Confining the equilibrium size of ²Σg⁺ in three electrons on charges 3/2, 1/2 and 3/2 (line)

Three electrons move in the continuum around fixed point charges: X(1), X(2) and X(3) lie on a line in that order, with spacing R. In atomic units Ĥ = h₁ + h₂ + h₃ + 1/r₁₂ + 1/r₁₃ + 1/r₂₃ + C/R, with h = −∇²/2 − (3/2)/r_X(1) − (1/2)/r_X(2) − (3/2)/r_X(3). Here C/R is the centres' exact repulsion, so C is 2·(3/4)/1 + (9/4)/2 = 2.625. The point group is D∞h, of whose rotations about the z axis only multiples of 45° are used to sort the states. E(R) is the lowest level in ²Σg⁺ (totally symmetric). Where is its minimum, with the shape held fixed?

Bounds are rounded outwards (lower ones down, upper ones up), and each chord's constant term comes from its rounded slope. Gaps and the percentage come from the printed numbers, and the gaps are rounded up.

At each size, h is replaced by certified lower bounds on its levels, and 1/r₁₂ by the smaller (Q r₁₂ Q)⁻¹ on a set Q of orbital pairs. That is Bazley's lower bound on E, and it also gives a ρ below the next level. A normalized ψ of K correlated Gaussians gives the upper bound λ, with residual r = (Ĥ − λ)ψ. For a shift c that makes Ĥ + c positive, (Ĥ − E)(Ĥ − ρ)/(Ĥ + c) ≥ 0. This weighted form of Temple's inequality puts E within the gap μ(ρ + c)/(ρ − λ) of λ, for a certified μ ≥ ⟨r|(Ĥ + c)⁻¹|r⟩, rounded up far enough to cover the rounding of λ. An uncertified scan with a small basis locates the well and guides the choice of sizes. At R = 2.8, where ρ = −2.429 and c = 9.963:

K | λ | weighted gap
16 | −2.625 | 0.0160·7.534/0.196 ≤ 0.616
32 | −2.632 | 0.00429·7.534/0.203 ≤ 0.160
64 | −2.6342 | 0.000955·7.534/0.2052 ≤ 0.0351
128 | −2.63458 | 0.000189·7.534/0.20558 ≤ 0.00693
256 | −2.63465 | 3.30×10⁻⁵·7.534/0.20565 ≤ 0.00121

The well's lowest upper bound is U = −2.63465, at R = 2.8. Other sizes, each with its own c, can do with fewer Gaussians where they lie well above that:

R | Bazley | ρ | K | λ | weighted gap | best lower bound L | seconds
0.35 | −0.0470 | −0.016 | 16 | 0.037 | no bound | −0.0470 | 14
0.8 | −2.0277 | −2.027 | 16 | −1.980 | no bound | −2.0277 | 13
1.4 | −2.5119 | −2.246 | 128 | −2.4585 | 0.000468·7.079/0.2125 ≤ 0.0156 | −2.4741 | 59
1.9 | −2.6463 | −2.233 | 256 | −2.59809 | 5.41×10⁻⁵·7.286/0.36509 ≤ 0.00108 | −2.59917 | 230
2.22 | −2.6665 | −2.267 | 256 | −2.624341 | 4.42×10⁻⁵·7.451/0.357341 ≤ 0.000922 | −2.625263 | 200
2.4 | −2.6748 | −2.409 | 256 | −2.63065 | 3.91×10⁻⁵·7.398/0.22165 ≤ 0.00131 | −2.63196 | 220
2.5 | −2.6765 | −2.412 | 256 | −2.63264 | 3.73×10⁻⁵·7.438/0.22064 ≤ 0.00126 | −2.63390 | 190
2.8 | −2.6789 | −2.429 | 256 | −2.63465 | 3.30×10⁻⁵·7.534/0.20565 ≤ 0.00121 | −2.63586 | 190
3.25 | −2.6772 | −2.402 | 256 | −2.632312 | 2.35×10⁻⁵·7.691/0.230312 ≤ 0.000785 | −2.633097 | 230
3.41 | −2.6756 | −2.411 | 256 | −2.630892 | 2.31×10⁻⁵·7.72/0.219892 ≤ 0.000811 | −2.631703 | 210
3.65 | −2.6807 | −2.425 | 256 | −2.628604 | 2.24×10⁻⁵·7.756/0.203604 ≤ 0.000854 | −2.629458 | 190
4 | −2.6715 | −2.430 | 256 | −2.625285 | 1.88×10⁻⁵·7.814/0.195285 ≤ 0.000753 | −2.626038 | 190
4.45 | −2.6695 | −2.438 | 256 | −2.621426 | 1.35×10⁻⁵·7.873/0.183426 ≤ 0.000580 | −2.622006 | 190
5.1 | −2.6639 | −2.438 | 256 | −2.616885 | 1.09×10⁻⁵·7.948/0.178885 ≤ 0.000485 | −2.617370 | 180
5.9 | −2.6604 | −2.437 | 128 | −2.61271 | 5.04×10⁻⁵·8.019/0.17571 ≤ 0.00231 | −2.61502 | 52
6.9 | −2.6584 | −2.515 | 256 | −2.609085 | 5.21×10⁻⁶·8.005/0.094085 ≤ 0.000444 | −2.609529 | 150
8.2 | −2.6609 | −2.433 | 128 | −2.60584 | 3.17×10⁻⁵·8.147/0.17284 ≤ 0.00150 | −2.60734 | 45
9.8 | −2.6557 | −2.476 | 128 | −2.60318 | 2.27×10⁻⁵·8.157/0.12718 ≤ 0.00146 | −2.60464 | 45
11.7 | −2.6501 | −2.538 | 128 | −2.60103 | 1.96×10⁻⁵·8.138/0.06303 ≤ 0.00254 | −2.60357 | 44

Scaling lengths by R turns R²Ĥ into a kinetic energy plus R times a fixed potential, so R²E is concave and lies above its chords. Between sizes a and b, R²(E − U) is therefore at least its own chord less |U|(R − a)(b − R). Give each size with L > U the reach w = R√((L − U)/|U|), rounded down. By Cauchy–Schwarz, E stays above U between two sizes whose reaches add up to more than the step between them:

R | L − U | w | w + next w, against the step
0.35 | 2.58765 | 0.346 | 0.729 > 0.45
0.8 | 0.60695 | 0.383 | 0.728 > 0.6
1.4 | 0.16055 | 0.345 | 0.565 > 0.5
1.9 | 0.03548 | 0.22 | 0.352 > 0.32
2.22 | 0.009387 | 0.132 | 0.2086 > 0.18
2.4 | 0.00269 | 0.0766 | 0.1187 > 0.1
2.5 | 0.00075 | 0.0421 | —
2.8 | −0.00121 | no reach | —
3.25 | 0.001553 | 0.0789 | 0.1929 > 0.16
3.41 | 0.002947 | 0.114 | 0.276 > 0.24
3.65 | 0.005192 | 0.162 | 0.39 > 0.35
4 | 0.008612 | 0.228 | 0.536 > 0.45
4.45 | 0.012644 | 0.308 | 0.721 > 0.65
5.1 | 0.017280 | 0.413 | 0.922 > 0.8
5.9 | 0.01963 | 0.509 | 1.182 > 1
6.9 | 0.025121 | 0.673 | 1.507 > 1.3
8.2 | 0.02731 | 0.834 | 1.874 > 1.6
9.8 | 0.03001 | 1.04 | 2.31 > 1.9
11.7 | 0.03108 | 1.27 | —

For small R, uniting the centres and dropping the electrons' repulsion (1s² 2s, charge 7/2) gives E ≥ −13.78125 + 2.625/R, which is at least −0.66 up to R = 0.2. Its reach there is 0.173, and 0.519 > 0.15 joins it to R = 0.35. Over R ≤ 11.7, then, E is lowest between R = 2.5 and 3.25 (±13%), which proves a local minimum. The chords there, rounded down to R²E ≥ 18.56537 − 14.01090R and 23.80473 − 15.88210R, keep E above −2.6435 and −2.6491, so that minimum is in [−2.6491, −2.63465]. Reaching R = 11.7 from there costs at least 0.03108. Bazley's bounds alone do not exceed U on both sides, at these sizes.